Two equal rooms joined by two doors

The hard box 0 < x < 12, 0 < y < 9 has a thin hard wall at x = 6, open for 2 < y < 3 and 4 < y < 6. Bound the lowest levels of the continuum −∇².

Bounds, including those on the lowest level's shift, are rounded outwards (lower ones down, upper ones up). Gaps and the shift come from the printed numbers.

Without the wall, the first levels are 25π²/1296 = 0.1904 and 13π²/324 = 0.396003. With the doors shut, the first is 13π²/324 = 0.396003. At energy E, the mode sin qy with q = mπ/9 has κ = √(q² − E), and with unit value at the wall and zero at both ends, its slope drops there by D = 2κ coth 6κ.

Weinstein's method lowers the levels by relaxing ψ = 0 on the wall to the single condition ∫gψ dy = 0. Take g = 1 on (0, 1.75), 6 on (1.75, 2), 7 on (3, 3.25), 5 on (3.25, 3.75), 11 on (3.75, 4), 12 on (6, 6.25) and 2 on (6.25, 9), so that G = ∫g sin qy dy = [1 + 5 cos(7q/4) − 6 cos(2q) + 7 cos(3q) − 2 cos(13q/4) + 6 cos(15q/4) − 11 cos(4q) + 12 cos(6q) − 10 cos(25q/4) − 2 cos(9q)]/q. At E = 0.352:

m | κ | D | G | G²/D ≤
1 | 0.47974i | −3.562 | 12.986 | −47.34
2 | 0.36795 | 0.7539 | 0.021 | 0.01
3 | 0.8629 | 1.726 | 3.090 | 5.54
4 | 1.264 | 2.528 | −4.377 | 7.58
5 | 1.6414 | 3.283 | −1.284 | 0.51
6 | 2.0086 | 4.017 | 5.623 | 7.88
7 | 2.3703 | 4.741 | 4.552 | 4.38
8 | 2.729 | 5.458 | −6.802 | 8.48
9 | 3.085 | 6.170 | −2.190 | 0.78
10 | 3.440 | 6.880 | 0.653 | 0.07

The later terms add at most 11.87, for a total of at most −0.24. A negative total means that the constraint removes the one level below E, so λ₁ ≥ 0.352. From above, let ψ solve −∇²ψ = Eψ in each room. Across the doors it is piecewise linear, with 0 at the ends and 3 at 2.5, 6 at 4.5, 6 at 5 and 5 at 5.5. Its transform is F = [−6 sin(2q) + 12 sin(5q/2) − 6 sin(3q) − 12 sin(4q) + 12 sin(9q/2) + 2 sin(5q) + 8 sin(11q/2) − 10 sin(6q)]/q². At E = 0.364:

m | κ | D | F | F²D ≤
1 | 0.4920905i | −5.1438 | 9.4288 | −457.2
2 | 0.35127 | 0.7236 | −1.144 | 1.0
3 | 0.8559 | 1.712 | −5.960 | 60.9
4 | 1.259 | 2.518 | 3.722 | 34.9
5 | 1.6377 | 3.275 | 2.894 | 27.5
6 | 2.0056 | 4.011 | −5.528 | 122.6
7 | 2.368 | 4.736 | −2.091 | 20.8
8 | 2.7266 | 5.453 | 4.047 | 89.4
9 | 3.083 | 6.166 | 1.621 | 16.3
10 | 3.438 | 6.876 | −0.875 | 5.3

The later terms add at most 75.0, for a total of at most −3.5. This has the sign of ∫|∇ψ|² − Eψ², so λ₁ ≤ 0.364. With several functions of each kind the sums become matrices, whose negative eigenvalues count the levels. The first row below starts afresh, with a constant g on each piece of wall and a single hat function in each door, and later rows subdivide these, most finely near the wall's tips. Levels that the first row already fixes to within 0.05% are left out.

functions g, ψ | λ₁ | λ₃ | λ₅ | λ₁'s gap/shift | time
3, 2 | 0.337 to 0.369 | 0.727 to 0.753 | 0.96 to 1.10 | 84% | 0.1 s
12, 8 | 0.3551 to 0.3606 | 0.7452 to 0.7489 | 1.037 to 1.059 | 14% | 0.2 s
23, 16 | 0.3571 to 0.3586 | 0.7467 to 0.7477 | 1.045 to 1.051 | 3.9% | 0.3 s
48, 36 | 0.35773 to 0.35786 | 0.7471 to 0.7473 | 1.047 to 1.049 | 0.34% | 0.6 s

The shift of λ₁ from the shut room is 0.03814 to 0.03828, and the table divides by the first. This shift is also the splitting from the lowest odd state, since that ignores the doors.